Be₂⁷⁺ at a bond length of 2, lowest δg state: a short moment bootstrap, with its complete proof

An electron moves around two fixed nuclei on the z axis: A, of charge 4, at z = −1, and B, of charge 4, at z = 1. Its distances are a from A and b from B. E is the lowest level with angular momentum 2 about the z axis. In atomic units, without the constant Coulomb energy between A and B,
  H = −∇²/2 + V, with V = −4/a − 4/b.
A large variational calculation gives a computed E, which guides the searches but is not used in the proofs. The task is to bound E from both sides without a basis set, by a proof that can be checked by hand.

Use the prolate spheroidal coordinates λ = (a + b)/2 and μ = (a − b)/2, and let p = λ² − μ², so that λ ≥ 1, −1 ≤ μ ≤ 1 and V = −8λ/p. The lowest state is unique and has no nodes beyond those that its symmetry forces, so it is χ times a function of λ and μ that is even in μ, where χ = (x + iy)². As ∇²χ = 0, ∇²(χf) = χΔf, where Δf = ∇²f + 2∇χ·∇f/χ. Then
  |∇λ|² = (λ² − 1)/p, |∇μ|² = (1 − μ²)/p, ∇λ·∇μ = 0, Δλ = 6λ/p, Δμ = −6μ/p.

Let ψ be the lowest state, ⟨X⟩ the mean of X with weight |ψ|², and g = ∇ ln(ψ/χ). For any function f, ⟨f(H − E)⟩ = 0, which after integrating by parts reads
  ⟨f|g|²/2 + f(V − E) − Δf/4⟩ = 0.
For any vector field Y, integrating by parts gives
  ⟨Y·g + div Y/2⟩ = 0,
where div includes the weight |χ|², so that div(h∇v) = ∇h·∇v + hΔv. Here Y and ∇f must stay bounded near the charges, have no jumps, and grow at most like a power, so that no boundary term is left. The bootstrap keeps a few of these identities, forgets that they come from a wave function, and allows any probability distribution of the configuration and of g that satisfies them. The bound is the lowest energy of any allowed distribution. An identity that this distribution already satisfies can't improve it alone. One that it violates may not either, if other distributions tie with it. To prove a bound, add the identities with multipliers, so that f and Y become sums. Completing the square in g gives
  ⟨f(V − E) − Δf/4 + div Y/2 − |Y|²/(2f)⟩ ≤ 0, provided that f ≥ 0.
So if the function in these brackets is nowhere negative with E₀ in place of E, then (E − E₀)⟨f⟩ ≥ 0, and E ≥ E₀. “Proved” means that this was verified rigorously for all configurations by Bernstein subdivision. Proved bounds are rounded outwards, the window comes from the printed bounds, and its percentage is rounded up. Limits are for ε → 0⁺, and a vanishing probability can still add to a mean that is large there. The distributions are rounded, so they meet even the kept identities only to within about 3% of their terms.

Each round scans a list of 9 simple identities for single additions, taking each f with its matching Y. It also looks for groups, by adding all the identities up to some degree and, if they gain, dropping the least useful in turn. It sets aside additions that gain too little, are numerically doubtful, or would make more than 6 identities in all. Of the rest it keeps the one with the largest estimate of ln(old gap/new gap)/(n + 1), even if another has a better bound. Here n is the number of identities added, and the gap is to the computed E. Any other additions shown are picked afterwards, and only if their bounds are worse and don't nearly tie. The tests on the distributions also come afterwards, and play no part in the choice.

Start with (1) and (2):
  (1) f = 1: ⟨|g|²⟩/2 − 8⟨λ/p⟩ − E = 0.
  (2) Y = ∇λ: ⟨∇λ·g⟩ + 3⟨λ/p⟩ = 0.
With f = 1 and Y = 2.67∇λ, E ≥ −3.57 is proved.
The allowed distribution with the lowest energy is about this one (computed), which no wave function has:
  probability 1 at λ = 3, μ = 1 (on the axis, 2.0 from B), with g = −2.67∇λ
  probability ε at λ = 1 + ε, μ = 1 (at B), with g = −2.67∇λ

Round 1. Some of the candidate identities, tested on this distribution with E = −3.57:
  (3) f = λ: ⟨λ|g|²⟩/2 − 3⟨λ/p⟩/2 − 8⟨λ²/p⟩ − E⟨λ⟩ = 0.
    Here the left side is 10.7 − 1.3 − 13.0 + 10.7 ≈ 7.1.
  (4) Y = λ∇λ: ⟨λ∇λ·g⟩ + 7⟨λ²/p⟩/2 − ⟨1/p⟩/2 = 0.
    Here the left side is −8.01 + 5.69 − 0.31 ≈ −2.63.
  (5) Y = μ∇μ: ⟨μ∇μ·g⟩ + ⟨1/p⟩/2 − 7⟨μ²/p⟩/2 = 0.
    Here the left side is 0 + 0.31 − 2.19 ≈ −1.88.
  (6) f = μ²: ⟨μ²|g|²⟩/2 − ⟨1/p⟩/2 + 7⟨μ²/p⟩/2 − 8⟨λμ²/p⟩ − E⟨μ²⟩ = 0.
    Here the left side is 3.56 − 0.31 + 2.19 − 7.00 + 3.57 ≈ 2.01.
  (7) Y = μ²∇λ: ⟨μ²∇λ·g⟩ + 3⟨λμ²/p⟩ = 0.
    Here the left side is −2.67 + 2.63 ≈ −0.04.
  (8) f = λ²: ⟨λ²|g|²⟩/2 + ⟨1/p⟩/2 − 7⟨λ²/p⟩/2 − 8⟨λ³/p⟩ − E⟨λ²⟩ = 0.
    Here the left side is 32.1 + 0.3 − 5.7 − 31.0 + 32.1 ≈ 27.8.
  (9) Y = λ²∇λ: ⟨λ²∇λ·g⟩ + 4⟨λ³/p⟩ − ⟨λ/p⟩ = 0.
    Here the left side is −24.0 + 15.5 − 0.9 ≈ −9.4.
Adding identities to those kept so far would give (computed):
  (3) and (4): no gain (meaning under about 1% of what is left to gain)
  (5): E ≥ −2.61
  (6) and (7): E ≥ −2.72
  (7): no gain
  (8) and (9): no gain
Keep (5). The optimum is near f = 1 and Y = 2.07∇λ − 0.805μ∇μ. To more digits, its bound is −2.605.
The search goes on, and adds identities in two more rounds. A short proof is then sought for each round in turn, from the last back, and this is the latest round that gives one. The best bound proved along the way, by Bernstein subdivision, is E ≥ −2.5771, with f = 1 − 0.045λ + 0.012λ² and Y = (1.8023 + 0.09λ)∇λ − 0.76μ∇μ.

For a short proof, settle for E₀ = −2.61. Try larger and larger scales for the multipliers, rounding them to whole numbers one at a time and optimizing the rest again. The shortest proof found has f = 15 and Y = 31∇λ − 12μ∇μ. Then
  Δf = 0
  div Y = −6(2 − 31λ − 14μ²)/p
  |Y|² = 961(λ² − 1)/p + 144μ²(1 − μ²)/p
  U = f(V − E₀) − Δf/4 + div Y/2 = 0.15(261p − 20(2 + 9λ − 14μ²))/p
No term of f is negative, so it remains to show that 2fU ≥ |Y|². Multiply by D = 10(λ² − μ²), which is positive:
  2DU = −120 − 540λ + 783λ² + 57μ²
  D|Y|² = −9610 + 9610λ² + 1440μ² − 1440μ⁴
  N = D(2fU − |Y|²) = 7810 − 8100λ + 2135λ² − 585μ² + 1440μ⁴
N/(Df²) is lowest near λ = 1.9, μ = 0.44, so try simple squares, including some that are small there, along with factors that can't be negative in any configuration, and choose among them by linear programming:
  N = 26(15 − 8λ)² + 465(2 − λ)² + 80(1 − 4μ²)² + 20 + 6λ² + 55μ² + 160μ⁴
In the final forms, every term is a product of squares and of factors that are nonnegative in the allowed ranges, so N ≥ 0 everywhere, and E ≥ −2.61.

For an upper bound, try ψ = χP exp(−S), with S = αλ and P a polynomial. With the parameters optimized (computed), a constant polynomial gives −2.5631.
For one more term in it, seven candidates are tried. The best, and a few of those that do clearly worse, would give:
  λ²μ²: −2.5678
  μ⁴: −2.5690
  λ: −2.5636
  μ²: −2.5711
  λ²: −2.5636
Keep μ².

Take S = 23λ/11 and P = 5 + 2μ². By the variational principle E ≤ ⟨WP² + |∇P|²/2⟩/⟨P²⟩, where ⟨X⟩ is now the mean of X with weight |χ|² exp(−2S). Here
  W = V + ΔS/2 − |∇S|²/2 = (529 − 418λ − 529λ²)/(242p)
  P² = 25 + 20μ² + 4μ⁴
  |∇P|²/2 = 8(μ² − μ⁴)/p
The volume element times |χ|² is proportional to (1 − μ²)²(λ² − 1)²(λ² − μ²), with μ from 0 to 1 and λ from 1 to ∞. Every integrand is then a polynomial times exp(−kλ), and the integrals Aₙ of λⁿ exp(−kλ) obey Aₙ = A₀ + nAₙ₋₁/k. This gives ⟨1/p⟩ ≈ 0.2846, ⟨λ/p⟩ ≈ 0.5270, ⟨λ²/p⟩ ≈ 1.041, ⟨μ²/p⟩ ≈ 0.04066, ⟨λμ²/p⟩ ≈ 0.07528, ⟨μ²⟩ ≈ 0.1351, ⟨λ²μ²/p⟩ ≈ 0.1487, ⟨μ⁴/p⟩ ≈ 0.01355, ⟨λμ⁴/p⟩ ≈ 0.02509, ⟨μ⁴⟩ ≈ 0.04340 and ⟨λ²μ⁴/p⟩ ≈ 0.04956.
With the exact means, ⟨P²⟩ ≈ 27.8758 and ⟨WP² + |∇P|²/2⟩ ≈ −71.6670, which proves E ≤ −2.5709.

Together, −2.61 ≤ E ≤ −2.5709, a window of 0.0391. The continuum for this symmetry starts at 0, so the state is bound, and the window is at most 1.6% of its binding energy.